A ground-state mean from energy bounds: the cluster model in a field on a graph of five sites and five bonds

Each site has a spin ½ with Pauli matrices X, Y, Z, and a string is a product of these. Enclose ⟨O⟩ in any ground state, for
  (a) H = −X₁Z₂ − Z₁X₂Z₃Z₄ − Z₂X₃Z₄ − Z₂Z₃X₄Z₅ − Z₄X₅ − X₁ − X₂ − 3X₃ − X₄ − X₅
    O = X₁ + X₂ + X₃ + X₄ + X₅
  (b) H = −2X₁Z₂ − Z₁X₂Z₃Z₄ − 3Z₂X₃Z₄ − Z₂Z₃X₄Z₅ − 2Z₄X₅ − X₁ − 2X₂ − 2X₃ − 2X₄ − X₅
    O = X₁Z₂

Bounds are rounded outwards (lower ones down, upper ones up). Percentages come from the rounded numbers as printed.

(a) For an upper bound, start from the state with X₁ = Z₂ = X₃ = Z₄ = X₅ = 1. With c = cos θ and s = sin θ, U = exp(iθG/2) has U†PU = cP + i·sPG if P anticommutes with G. Apply U in turn for
  G = Y₄X₅, c₁ = 15/17, s₁ = −8/17
  G = X₁Y₂, c₂ = 15/17, s₂ = −8/17
  G = Z₁X₂Y₃Z₄, c₃ = 40/41, s₃ = 9/41
  G = Z₂Z₃X₄Y₅, c₄ = 40/41, s₄ = 9/41
Only products of the fixed strings have nonzero means in the starting state, so ⟨X₁Z₂⟩ = c₂ = 15/17, ⟨Z₁X₂Z₃Z₄⟩ = s₃ = 9/41, ⟨Z₂X₃Z₄⟩ = c₁c₂ = 225/289, ⟨Z₂Z₃X₄Z₅⟩ = s₄ = 9/41, ⟨Z₄X₅⟩ = c₁ = 15/17, ⟨X₁⟩ = c₃ = 40/41, ⟨X₂⟩ = −s₂c₄ = 320/697, ⟨X₃⟩ = c₃c₄ = 1600/1681, ⟨X₄⟩ = −s₁c₃ = 320/697, ⟨X₅⟩ = c₄ = 40/41. This gives ⟨H⟩ = −15/17 − 9/41 − 225/289 − 9/41 − 15/17 − 40/41 − 320/697 − 3·(1600/1681) − 320/697 − 40/41 ≤ −8.7071.

If K = H + λO has ⟨K⟩ ≥ L in every state, then in a ground state λ⟨O⟩ is at least L minus the trial energy.

For λ = 1/2, K = −X₁Z₂ − Z₁X₂Z₃Z₄ − Z₂X₃Z₄ − Z₂Z₃X₄Z₅ − Z₄X₅ − (1/2)X₁ − (1/2)X₂ − (5/2)X₃ − (1/2)X₄ − (1/2)X₅. On any set of mutually anticommuting strings P, Σ⟨P⟩² ≤ 1, because the operator Σ⟨P⟩P has the mean Σ⟨P⟩² and squares to that same number. These inequalities can be added with weights. The weighted sets
  2 × {X₁Z₂, X₂}
  1 × {Z₂X₃Z₄, X₂}
  1 × {Z₂X₃Z₄, X₄}
  1 × {Z₁X₂Z₃Z₄, X₁}
  3 × {Z₁X₂Z₃Z₄, X₃}
  2 × {Z₄X₅, X₄}
  3 × {Z₂Z₃X₄Z₅, X₃}
  1 × {Z₂Z₃X₄Z₅, X₅}
add up to 2⟨X₁Z₂⟩² + 4⟨Z₁X₂Z₃Z₄⟩² + 2⟨Z₂X₃Z₄⟩² + 4⟨Z₂Z₃X₄Z₅⟩² + 2⟨Z₄X₅⟩² + ⟨X₁⟩² + 3⟨X₂⟩² + 6⟨X₃⟩² + 3⟨X₄⟩² + ⟨X₅⟩² ≤ 14. By Cauchy–Schwarz, with each squared coupling divided by its coefficient in that sum,
  ⟨K⟩² ≤ 14·(1/2 + 1/4 + 1/2 + 1/4 + 1/2 + (1/4)/1 + (1/4)/3 + (25/4)/6 + (1/4)/3 + (1/4)/1) = 623/12,
so ⟨O⟩ ≥ (−√(623/12) + 8.7071)/(1/2) ≥ 3.003.

For λ = −1, K = −X₁Z₂ − Z₁X₂Z₃Z₄ − Z₂X₃Z₄ − Z₂Z₃X₄Z₅ − Z₄X₅ − 2X₁ − 2X₂ − 4X₃ − 2X₄ − 2X₅. The weighted sets
  4 × {X₁Z₂, X₂}
  2 × {Z₂X₃Z₄, X₂}
  2 × {Z₂X₃Z₄, X₄}
  5 × {Z₁X₂Z₃Z₄, X₁}
  5 × {Z₁X₂Z₃Z₄, X₃}
  4 × {Z₄X₅, X₄}
  5 × {Z₂Z₃X₄Z₅, X₃}
  5 × {Z₂Z₃X₄Z₅, X₅}
add up to 4⟨X₁Z₂⟩² + 10⟨Z₁X₂Z₃Z₄⟩² + 4⟨Z₂X₃Z₄⟩² + 10⟨Z₂Z₃X₄Z₅⟩² + 4⟨Z₄X₅⟩² + 5⟨X₁⟩² + 6⟨X₂⟩² + 10⟨X₃⟩² + 6⟨X₄⟩² + 5⟨X₅⟩² ≤ 32. By Cauchy–Schwarz,
  ⟨K⟩² ≤ 32·(1/4 + 1/10 + 1/4 + 1/10 + 1/4 + 4/5 + 4/6 + 16/10 + 4/6 + 4/5) = 2632/15,
so ⟨O⟩ ≤ (√(2632/15) − 8.7071) ≤ 4.540.

Hence 3.003 ≤ ⟨O⟩ ≤ 4.540, which is 15% of [−5, 5]. Numerically (uncertified) ⟨O⟩ ≈ 3.807.

(b) For an upper bound, start from the state with X₁ = Z₂ = X₃ = Z₄ = X₅ = 1. Apply U in turn for
  G = X₁Y₂, c₁ = 12/13, s₁ = −5/13
  G = Y₄X₅, c₂ = 12/13, s₂ = −5/13
  G = Z₂Y₃X₄Z₅, c₃ = 24/25, s₃ = 7/25
  G = Y₁X₂Z₃Z₄, c₄ = 24/25, s₄ = 7/25
Then ⟨X₁Z₂⟩ = c₁ = 12/13, ⟨Z₁X₂Z₃Z₄⟩ = s₄ = 7/25, ⟨Z₂X₃Z₄⟩ = c₁c₂ = 144/169, ⟨Z₂Z₃X₄Z₅⟩ = s₃ = 7/25, ⟨Z₄X₅⟩ = c₂ = 12/13, ⟨X₁⟩ = c₄ = 24/25, ⟨X₂⟩ = −s₁c₃ = 24/65, ⟨X₃⟩ = c₃c₄ = 576/625, ⟨X₄⟩ = −s₂c₄ = 24/65, ⟨X₅⟩ = c₃ = 24/25. This gives ⟨H⟩ = −2·(12/13) − 7/25 − 3·(144/169) − 7/25 − 2·(12/13) − 24/25 − 2·(24/65) − 2·(576/625) − 2·(24/65) − 24/25 ≤ −12.0486.

For λ = 2, K = −Z₁X₂Z₃Z₄ − 3Z₂X₃Z₄ − Z₂Z₃X₄Z₅ − 2Z₄X₅ − X₁ − 2X₂ − 2X₃ − 2X₄ − X₅. The weighted sets
  6 × {Z₂X₃Z₄, X₂}
  1 × {Z₂X₃Z₄, X₄}
  2 × {Z₁X₂Z₃Z₄, X₁}
  2 × {Z₁X₂Z₃Z₄, X₃}
  5 × {Z₄X₅, X₄}
  2 × {Z₂Z₃X₄Z₅, X₃}
  2 × {Z₂Z₃X₄Z₅, X₅}
add up to 4⟨Z₁X₂Z₃Z₄⟩² + 7⟨Z₂X₃Z₄⟩² + 4⟨Z₂Z₃X₄Z₅⟩² + 5⟨Z₄X₅⟩² + 2⟨X₁⟩² + 6⟨X₂⟩² + 4⟨X₃⟩² + 6⟨X₄⟩² + 2⟨X₅⟩² ≤ 20. By Cauchy–Schwarz,
  ⟨K⟩² ≤ 20·(1/4 + 9/7 + 1/4 + 4/5 + 1/2 + 4/6 + 4/4 + 4/6 + 1/2) = 2486/21,
so ⟨O⟩ ≥ (−√(2486/21) + 12.0486)/2 ≥ 0.584.

From above we keep the trivial ⟨O⟩ ≤ 1.

Hence 0.584 ≤ ⟨O⟩ ≤ 1.000, which is 21% of [−1, 1]. Numerically ⟨O⟩ ≈ 0.917.